The least nuclear charge that holds eight bosons, two of charge −1, two of charge −3 and four of charge −6

In the continuum, bosons of unit mass, two of charge −1, two of charge −3 and four of charge −6, surround a fixed charge Z: H = Σ (pᵢ²/2 − Zqᵢ/rᵢ) + Σ qᵢqⱼ/rᵢⱼ, with qᵢ their charges' magnitudes. Bound Z*, the infimum of the Z at which the bottom E of its spectrum is an eigenvalue.

Bounds are rounded outwards (lower ones down, upper ones up). Gaps come from the printed bounds.

1. Lieb's argument. Let ψ be a normalizable ground state, and take the inner product of (H − E)ψ = 0 with rᵢψ, the weight being cut off far away if need be. The Hamiltonian without particle i is at least E, and the kinetic term is positive, as rp² + p²r > 0 by Hardy's inequality. So Σⱼ qᵢqⱼ⟨rᵢ/rᵢⱼ⟩ < Zqᵢ. Summed over any group, with rᵢ + rⱼ ≥ rᵢⱼ, this gives (Σq)² − Σq² < 2ZΣq. Taking in more and more of the particles:
Charge −6: Z > (24² − 4·36)/48 = 9
Charges −3 and −6: Z > (30² − (2·9 + 4·36))/60 = 12.3
All particles: Z > (32² − (2 + 2·9 + 4·36))/64 = 215/16 ≥ 13.43

2. Adding the last particle. Multiply a lowest state of the others by e^(−ζr), whose normalized density has a potential nowhere above ζ. Symmetry needn't be imposed, as the lowest energy is always bosonic. The energy changes by at most ζ²/2 − (Z − 31)ζ for a charge −1, ζ²/2 − 3(Z − 29)ζ for a charge −3 and ζ²/2 − 6(Z − 26)ζ for a charge −6. For Z > 31 each can be negative, so E lies below every threshold, and is an eigenvalue by the HVZ theorem.

Result: 13.43 ≤ Z* ≤ 31. Relative to the charge that makes it neutral, 32, the gaps are 68.75% (charge −6), 58.4% (charges −3 and −6) and 54.9% (all particles).

At Z = 33, the best ζ in step 2 shows that removal costs I ≥ 2²/2 for a charge −1, 12²/2 for a charge −3 and 42²/2 for a charge −6. The Hamiltonian without particle i is then at least E + Iᵢ, and step 1 sharpens to Σ Iᵢ⟨rᵢ⟩ < ZΣq − Σ qᵢqⱼ, over pairs. That gives 4⟨r⟩₁ + 144⟨r⟩₃ + 3528⟨r⟩₆ < 33·32 − 430 = 626, where the subscript is q. So the mean radii are below 157, 4.35 and 0.178.

Second case. Bosons of unit mass, four of charge −1, one of charge −3 and three of charge −6, surround a fixed charge Z: H = Σ (pᵢ²/2 − Zqᵢ/rᵢ) + Σ qᵢqⱼ/rᵢⱼ, with qᵢ their charges' magnitudes.

1. Lieb's argument.
Charge −6: Z > (18² − 3·36)/36 = 6
Charges −3 and −6: Z > (21² − (9 + 3·36))/42 = 54/7 ≥ 7.71
All particles: Z > (25² − (4 + 9 + 3·36))/50 = 10.08

2. Adding the last particle. The energy changes by at most ζ²/2 − (Z − 24)ζ for a charge −1, ζ²/2 − 3(Z − 22)ζ for a charge −3 and ζ²/2 − 6(Z − 19)ζ for a charge −6. For Z > 24 each can be negative, so E lies below every threshold, and is an eigenvalue by the HVZ theorem.

Result: 10.08 ≤ Z* ≤ 24. Relative to the charge that makes it neutral, 25, the gaps are 72.0% (charge −6), 65.2% (charges −3 and −6) and 55.7% (all particles).

At Z = 26, the best ζ in step 2 shows that removal costs I ≥ 2²/2 for a charge −1, 12²/2 for a charge −3 and 42²/2 for a charge −6. That gives 8⟨r⟩₁ + 72⟨r⟩₃ + 2646⟨r⟩₆ < 26·25 − 252 = 398, where the subscript is q. So the mean radii are below 49.8, 5.53 and 0.151.

Third case. Bosons of unit mass, six of charge −1, six of charge −3 and two of charge −6, surround a fixed charge Z: H = Σ (pᵢ²/2 − Zqᵢ/rᵢ) + Σ qᵢqⱼ/rᵢⱼ, with qᵢ their charges' magnitudes.

1. Lieb's argument.
Charge −6: Z > (12² − 2·36)/24 = 3
Charges −3 and −6: Z > (30² − (6·9 + 2·36))/60 = 12.9
All particles: Z > (36² − (6 + 6·9 + 2·36))/72 = 97/6 ≥ 16.16

2. Adding the last particle. The energy changes by at most ζ²/2 − (Z − 35)ζ for a charge −1, ζ²/2 − 3(Z − 33)ζ for a charge −3 and ζ²/2 − 6(Z − 30)ζ for a charge −6. For Z > 35 each can be negative, so E lies below every threshold, and is an eigenvalue by the HVZ theorem.

Result: 16.16 ≤ Z* ≤ 35. Relative to the charge that makes it neutral, 36, the gaps are 88.9% (charge −6), 61.4% (charges −3 and −6) and 52.3% (all particles).

At Z = 37, the best ζ in step 2 shows that removal costs I ≥ 2²/2 for a charge −1, 12²/2 for a charge −3 and 42²/2 for a charge −6. That gives 12⟨r⟩₁ + 432⟨r⟩₃ + 1764⟨r⟩₆ < 37·36 − 582 = 750, where the subscript is q. So the mean radii are below 62.5, 1.74 and 0.426.